Levels of the one-dimensional well sech²(x − 2) + 0.5 sech²(x + 2), from integrals of the potential

On the whole line, H = −d²/dx² − g v(x), with v = sech²(x − 2) + 0.5 sech²(x + 2). Write its levels as −κ², with κ₁ > κ₂ > …. Bound κ₁ for g = 0.05, 0.2, 0.43, 0.8, 1.5 and 4, using only integrals of v and its derivatives. Relative errors are in brackets.

Bounds are rounded outwards (lower ones down, upper ones up). Percentages come from the printed numbers.

The Faddeev–Zakharov trace identities say that Σκ = I₁ + m₀, Σκ³ = I₃ − 3m₂, Σκ⁵ = I₅ + 5m₄ and Σκ⁷ = I₇ − 7m₆. The I are the Korteweg–de Vries integrals below, and mₙ = −∫₀^∞ kⁿ ln|t(k)| dk/π, where t is the transmission amplitude. Since |t| ≤ 1, the mₙ are moments of a positive measure, and dropping them gives bounds that alternate in direction.

Here v′ = −2 tanh(x − 2) sech²(x − 2) − tanh(2 + x) sech²(2 + x) and v″ = −2 sech²(x − 2) + 6 sech²(x − 2) tanh²(x − 2) − sech²(2 + x) + 3 sech²(2 + x) tanh²(2 + x). Over the whole line, and enclosed in interval arithmetic,
∫v ≈ 3.000000
∫v² ≈ 1.682794
∫v³ ≈ 1.207959
∫v⁴ ≈ 0.9768761
∫v′² ≈ 1.290048
∫vv′² ≈ 0.67957338
∫v″² ≈ 3.900033

I₁ = (1/4)∫gv ≈ 0.7500000g
I₃ = (3/16)∫g²v² ≈ 0.3155239g²
I₅ = (5/32)∫(g³v³ − g²v′²/2) ≈ 0.1887436g³ − 0.1007850g²
I₇ = (35/256)∫(g⁴v⁴ − 2g³vv′² + g²v″²/5) ≈ 0.1335573g⁴ − 0.1858208g³ + 0.1066415g²

For g ≤ 0.43 there is exactly one level: I₁ > 0 requires one, a wall at x = 0.6 removes at most one, and a validated node count finds none on either side of it. So κ₁ lies above I₁ and I₅^(1/5) (if I₅ > 0), and below I₃^(1/3) and I₇^(1/7). Cauchy–Schwarz does better: m₂² ≤ m₀m₄ raises the lower bound, and m₄² ≤ m₂m₆ lowers the upper one. Errors are measured from the middle of the node count's interval.
- g = 0.05: the four integrals are about 0.0375000, 0.000788810, −0.000228370 and 0.000244211. So κ₁ is above 0.0374 (42%), and below 0.0924 (42%) and 0.305 (369%). Cauchy–Schwarz leaves 0.0387 (40%) to 0.0845 (30%), and node counting gives 0.06500 < κ₁ < 0.06501.
- g = 0.2: the four integrals are about 0.150000, 0.0126210, −0.00252145 and 0.00299279. So κ₁ is above 0.149 (26%), and below 0.233 (15%) and 0.436 (115%). Cauchy–Schwarz leaves 0.164 (19%) to 0.217 (7.2%), and node counting gives 0.2023 < κ₁ < 0.2024.
- g = 0.43: the four integrals are about 0.322500, 0.0583404, −0.00362871 and 0.00951002. So κ₁ is above 0.322 (8.8%), and below 0.388 (9.9%) and 0.515 (46%). Cauchy–Schwarz leaves 0.3434 (2.8%) to 0.365 (3.3%), and node counting gives 0.35319 < κ₁ < 0.35320.

With any number of levels, κ₁³ ≤ I₃, κ₁⁷ ≤ I₇ and κ₁² ≥ I₅/I₃. If κ₁³ has to exceed I₃/2, then κ₁⁵ + (I₃ − κ₁³)^(5/3) ≥ I₅ is stronger.
- g = 0.8: the four integrals are about 0.600000, 0.201935, 0.0321343 and 0.0278154. So κ₁ is below 0.587 (8.1%) and 0.600 (11%), and above 0.398 (27%). As I₁ exceeds the best upper bound, there are at least two levels. Node counting gives 0.5429 < κ₁ < 0.5430, and numerically κ ≈ 0.5430 and 0.2153, whose cubes make up 84% of I₃.
- g = 1.5: the four integrals are about 1.12500, 0.709929, 0.410243 and 0.288932. So κ₁ is below 0.893 (7.5%) and 0.8375 (0.80%), and above 0.760 (8.5%) and 0.814 (2.0%). As I₁ exceeds the best upper bound, there are at least two levels. Node counting gives 0.83082 < κ₁ < 0.83083, and numerically κ ≈ 0.8308 and 0.4784, whose cubes make up 96% of I₃.
- g = 4: the four integrals are about 3.00000, 5.04838, 10.4670 and 24.0044. So κ₁ is below 1.72 (10%) and 1.575 (0.71%), and above 1.43 (8.6%) and 1.544 (1.3%). As I₁ exceeds the best upper bound, there are at least two levels. Node counting gives 1.5639 < κ₁ < 1.5640, and numerically κ ≈ 1.564, 1.013 and 0.5501, whose cubes make up 99.7% of I₃.

Where the rounded working above lands on a short decimal, the bound is taken one unit further out, to allow for the digits not shown.